Consistent marginals for the spin-½ Heisenberg chain with a field along x

Each site n ∈ ℤ has a spin Sₙ of length ½ (ħ = 1), and

H = Σₙ [Sₙ·Sₙ₊₁ − 0.75 Sˣₙ].

Bound the ground-state energy per site, e, by requiring a cluster's density matrix to look translation invariant.

Gaps and percentages come from the printed, rounded numbers, unless stated otherwise.

On S₁…S₄, sharing each term equally among its copies gives

K = (1/3) (S₁·S₂ + S₂·S₃ + S₃·S₄) − (3/16) (Sˣ₁ + Sˣ₂ + Sˣ₃ + Sˣ₄),

whose translates add up to H. The lowest of the 16 levels of K is −(3 + 2√3)/12 ≈ −0.5387. So e ≥ −0.5387 (bounds are verified and rounded outwards). Averaged over translations, the true state has the same reduced density matrix (marginal) on S₁S₂S₃ and S₂S₃S₄, and minimizing ⟨K⟩ under that condition raises the bound to −0.5104. To see what matters, each row below requires one more operator to have the same mean on all its copies in the cluster. Each was picked for its gain and simplicity, from up to 13 tried at that step. Any last rows that gained almost nothing are left out.

operator | copies' means in the previous optimal density matrix | e ≥ | part of the full gain so far | lost if only this row is dropped (from unrounded values)
SᶻₙSᶻₙ₊₁ | −0.23, −0.08, −0.23 | −0.5230 | 55% | 2%
Sˣₙ | 0.20, 0.03, 0.03, 0.20 | −0.5114 | 96% | 42%
SʸₙSʸₙ₊₁ | −0.163, −0.157, −0.163 | −0.5108 | 99% | 2%

The multipliers of these conditions add terms that cancel between translates. Rounded, they give the certificate

K′ = 0.335 S₁·S₂ + 0.33 S₂·S₃ + 0.335 S₃·S₄ − 0.125 Sˣ₁ − 0.25 Sˣ₂ − 0.25 Sˣ₃ − 0.125 Sˣ₄ − 0.095 Sᶻ₁Sᶻ₂ + 0.19 Sᶻ₂Sᶻ₃ − 0.095 Sᶻ₃Sᶻ₄ − 0.095 Sʸ₁Sʸ₂ + 0.19 Sʸ₂Sʸ₃ − 0.095 Sʸ₃Sʸ₄.

The lowest of the 16 levels of K′ is −0.51123. So e ≥ −0.5113. The last row's −0.5108 uses the multipliers before rounding, and the full −0.5104 uses all the conditions, in separate certificates.

On S₁…S₆, equal shares give −0.5254, and equal marginals on S₁…S₅ and S₂…S₆ give −0.4917.

operator | copies' means in the previous optimal density matrix | e ≥ | part of the full gain so far
Sˣₙ | 0.36, −0.06, 0.20, 0.20, −0.06, 0.36 | −0.5044 | 62%
Sₙ·Sₙ₊₁ | −0.55, −0.36, −0.46, −0.36, −0.55 | −0.4927 | 97%

Rounded, the multipliers of these conditions give

K″ = 0.11 S₁·S₂ + 0.24 S₂·S₃ + 0.3 S₃·S₄ + 0.24 S₄·S₅ + 0.11 S₅·S₆ − 0.035 Sˣ₁ − 0.13 Sˣ₂ − 0.21 Sˣ₃ − 0.21 Sˣ₄ − 0.13 Sˣ₅ − 0.035 Sˣ₆.

The lowest of the 64 levels of K″ is −0.49314. So e ≥ −0.4932. The last row's −0.4927 uses the multipliers before rounding, and the full −0.4917 uses all the conditions, in separate certificates.

Matrix-product states of bond dimension χ give e ≤ −0.465 (χ = 2), −0.475 (χ = 4) and −0.476 (χ = 8 to 32). The best product state found has −0.320, so the correlation energy is about 0.156. The table's three lower bounds impose no condition, equal means for the terms of H, and equal marginals. The gap from the third to −0.476 is given relative to the correlation energy.

cluster | states | no condition | terms of H | marginals | gap | time
S₁S₂ | 4 | −0.75 | −0.75 | −0.75 | 176% | 0.02 s
S₁S₂S₃ | 8 | −0.625 | −0.545 | −0.545 | 44% | 0.02 s
S₁…S₄ | 16 | −0.5387 | −0.5114 | −0.5104 | 22% | 0.02 s
S₁…S₅ | 32 | −0.557 | −0.509 | −0.508 | 21% | 0.03 s
S₁…S₆ | 64 | −0.5254 | −0.4927 | −0.4917 | 10% | 0.1 s
S₁…S₇ | 128 | −0.527 | −0.4915 | −0.4913 | 9.8% | 3 s

Hence −0.4913 ≤ e ≤ −0.476. The lower bound comes from the marginals on S₁…S₇, by a separate certificate that is not printed. On S₁…S₇, operators outside H close 1% of the gap left at −0.4915.

uncertified mean | optimum on 4 spins | on 7 | trial state
Sₙ·Sₙ₊₁ | −0.459 | −0.437 | −0.406
Sˣₙ | 0.069 | 0.072 | 0.094
SᶻₙSᶻₙ₊₁ | −0.161 | −0.152 | −0.145
SʸₙSʸₙ₊₁ | −0.161 | −0.152 | −0.145

The optimum has entropy 0.85 bits on S₁…S₄ but 1.22 on S₁S₂S₃, a drop that no translation-invariant state can have. On S₁…S₇ the drop is 0.97 bits.

With coefficient g on O = Sˣₙ, equal marginals within S₁…S₆ and freshly optimized trial states with χ ≤ 16 give:

g | e ≥ | e ≤ | product state | gap | ⟨O⟩ at the optimum | in the trial state
−0.375 | −0.469 | −0.451 | −0.268 | 9.8% | 0.027 | 0.044
−0.75 | −0.4917 | −0.476 | −0.320 | 10% | 0.084 | 0.094
−1.125 | −0.541 | −0.522 | −0.408 | 17% | 0.167 | 0.153
−1.5 | −0.605 | −0.593 | −0.531 | 19% | 0.201 | 0.229
−2.25 | −0.875001 | −0.874999 | −0.875000 | too little correlation energy | 0.500 | 0.500